Uncertainty principles compared for a three-term power-law potential in five dimensions

A particle in five dimensions has H = −∇² + V with V = r³ − r²/2 − 2/r (ħ²/2m = 1). E₀ is its lowest energy with angular momentum ℓ = 3. Find which inequalities for the kinetic energy T bound E₀, and how well.

Bounds are rounded outwards (lower ones down, upper ones up). Gaps and percentages come from the rounded numbers as printed.

Writing ψ = r³Yf(r), with Y a spherical harmonic, makes f a radial function in 11 dimensions, with ∇²f = f″ + 10f′/r and weight r¹⁰.

The radial field r^q has divergence (q + 10)r^(q − 1), so Cauchy–Schwarz gives 4T⟨r^(2q)⟩ ≥ (q + 10)²⟨r^(q − 1)⟩². The power means ⟨r^k⟩^(1/k) grow with k.

Hardy, q = −1. T ≥ (81/4)⟨1/r²⟩, so H ≥ U = r³ − r²/2 − 2/r + 81/(4r²), and
  r²(U − 46/5) = r⁵ − r⁴/2 − 46r²/5 − 2r + 81/4 = r(r − 7/4)²(r² + 3r + 119/16) + (1223/160)(r − 13/8)² + 83r/1280 + 673/10240 ≥ 0
gives E₀ ≥ 46/5 = 9.2.

Coulomb, q = 0. With s = 1/⟨1/r⟩, T ≥ 25/s². But ⟨r²⟩ ≥ s² points the wrong way for −r²/2, so the minimum of s³ − s²/2 − 2/s + 25/s², about 10.82, is not shown to be a bound.

Heisenberg, q = 1. With s = √⟨r²⟩, T ≥ 121/(4s²). But ⟨1/r⟩ ≥ 1/s points the wrong way for −2/r, so the minimum of s³ − s²/2 − 2/s + 121/(4s²), about 12.37, is not shown to be a bound.

Sharing T. A share α holds off the attraction, as αT − 2⟨1/r⟩ ≥ −1/(25α) by q = 0, and the rest uses q = 1, with s = √⟨r²⟩ and T ≥ 121/(4s²). The best share is near 0.068. For α = 1/15 the rest is at least F = s³ − s²/2 + 847/(30s²), and
  s²(F − 321/25) = s⁵ − s⁴/2 − 321s²/25 + 847/30 = (s − 15/8)²(s³ + 13s²/4 + 555s/64 + 5803/800) + (s − 33/20)² + 297s/20480 + 1439/153600 ≥ 0
gives E₀ ≥ −3/5 + 321/25 = 306/25 = 12.24.

Upper bound. The mean energy of any trial state is at least E₀. The state f = e^(−a²r²/2) has ⟨rⁿ⁺²⟩/⟨rⁿ⟩ = (n + 11)/(2a²) and ⟨r⟩ = 256/(63√π·a), and kinetic energy 11a²/2. So ⟨H⟩ = 11a²/2 + 512/(21√π·a³) − 11/(4a²) − 512a/(315√π), which has a minimum near a = 1.27, and a = 32/25 gives E₀ ≤ 5632/625 + 15625/(1344√π) − 6875/4096 − 16384/(7875√π) < 12.719.

So 12.240 ≤ E₀ ≤ 12.719, a gap of 5.4% of the kinetic energy (8.89). Numerically (uncertified) E₀ ≈ 12.7002. On the same scale the lower bounds 9.200 and 12.240 miss it by 39% and 5.2%, and the upper by 0.21%.